Temple and Schur bounds for Fe₄ as a sulfide-bridged cubane

Sites 1, 3 are Fe³⁺ (s = 5/2); sites 2, 4 are Fe²⁺ (s = 2). H = Σ J Sᵢ·Sⱼ over 6 bonds (model values, cm⁻¹):
J = 300 on 1–3
J = 220 on 1–2
J = 200 on 1–4, 2–3, 3–4
J = 100 on 2–4
Bound E(S), the lowest energy of total spin S, and find the ground state's spin.

Bounds are rounded outwards (lower ones down, upper ones up), and the squared elements w and the terms of Schur's sum are rounded up. Errors and differences come from the printed numbers.

With S(…) summing spins, H is H₀ = 300 S₁·S₃ + 100 S₂·S₄ + 200 S(1,3)·S(2,4) plus V = 20 S₁·S₂. If S(1,3) and S(2,4) have spins a and b, H₀ has Kambe's levels ε = 50 a(a+1) − 50 b(b+1) + 100 S(S+1) − 3225. Also 20 S₁·S₂ ≥ −20×2×(5/2 + 1) = −140.

By Weyl, a sector's nth level is at least its nth ε − 140; ρ is this bound for n = 2. Its first Kambe state has ⟨H⟩ = η ≥ E, where each bond of V adds J × projection factors × the dot product of the groups it joins. V's squared elements w to other states follow from 6j symbols, and only nonzero ones are listed. Temple gives E ≥ η − Σw/(ρ − η) if η < ρ. The Schur complement gives E ≥ L if L < ρ and Σ w/(ε − 140 − L) ≤ η − L.

S = 1, 13 multiplets: (a, b) = (3, 4) at ε = −3425, (2, 3) at −3325, (1, 2) at −3225, (0, 1) at −3125, …
  η = −3425 + 20×(1/2)×(1/2)×(−15) = −3500, and ρ = −3465.
  To (2, 3) at −3325: w = 20²×729/196 < 1487.8
  To (3, 3) at −3025: w = 20²×27/112 < 96.429
  To (4, 4) at −3025: w = 20²×25/36 < 277.78
  To (4, 3) at −2625: w = 20²×5/1764 < 1.1338
  Temple: E ≥ −3500 − 1863.1428/35 ≥ −3553.3.
  Schur: L = −3525.6 works, as 1487.8/60.6 + 96.429/360.6 + 277.78/360.6 + 1.1338/760.6 ≤ 24.552 + 0.268 + 0.771 + 0.002 = 25.593 ≤ 25.6.

S = 2, 18 multiplets: (a, b) = (2, 4) at ε = −3325, (1, 3) at −3125, (3, 4) at −3025, (0, 2) at −2925, …
  η = −3325 + 20×(1/2)×(1/2)×(−10) = −3375, and ρ = −3265.
  To (1, 3) at −3125: w = 20²×144/35 < 1646
  To (3, 4) at −3025: w = 20²×135/56 < 964.3
  To (2, 3) at −2925: w = 20²×9/28 < 128.6
  To (3, 3) at −2625: w = 20²×81/1960 < 16.54
  Temple: E ≥ −3375 − 2755.44/110 ≥ −3400.1.
  Schur: L = −3392.6 works, as 1646/127.6 + 964.3/227.6 + 128.6/327.6 + 16.54/627.6 ≤ 12.9 + 4.24 + 0.4 + 0.03 = 17.57 ≤ 17.6.

Diagonalization certifies −3511.7695 ≤ E(1) ≤ −3511.7694. Errors from that upper end, relative to η − E ≈ −3500 + 3511.7694 = 11.7694, with Schur and Ritz keeping the lowest Kambe states exactly:
  Weyl: ≥ −3565 (452%)
  Temple: ≥ −3553.3 (353%)
  1 state: ≥ −3525.6 (118%), ≤ −3500 (100%)
  2 states: ≥ −3512.62 (7.2%), ≤ −3510.2 (13%)
  3 states: ≥ −3511.91 (1.2%), ≤ −3511.04 (6.2%)
  8 states: ≥ −3511.7697 (<0.01%), ≤ −3511.7643 (0.043%)
Second-order perturbation theory, −3500 − 1487.8/100 − 96.429/400 − 277.78/400 − 1.1338/800 ≈ −3515.8, is too low by 34% of η − E.

For other spins Weyl gives E(0) ≥ −3365 from (0, 0), E(3) ≥ −3065 from (1, 4), E(4) ≥ −2365 from (0, 4), and no less for the rest. So S = 1 is lowest, by between −3392.6 + 3511.7694 = 119.1694 and −3375 + 3511.7695 = 136.7695 cm⁻¹.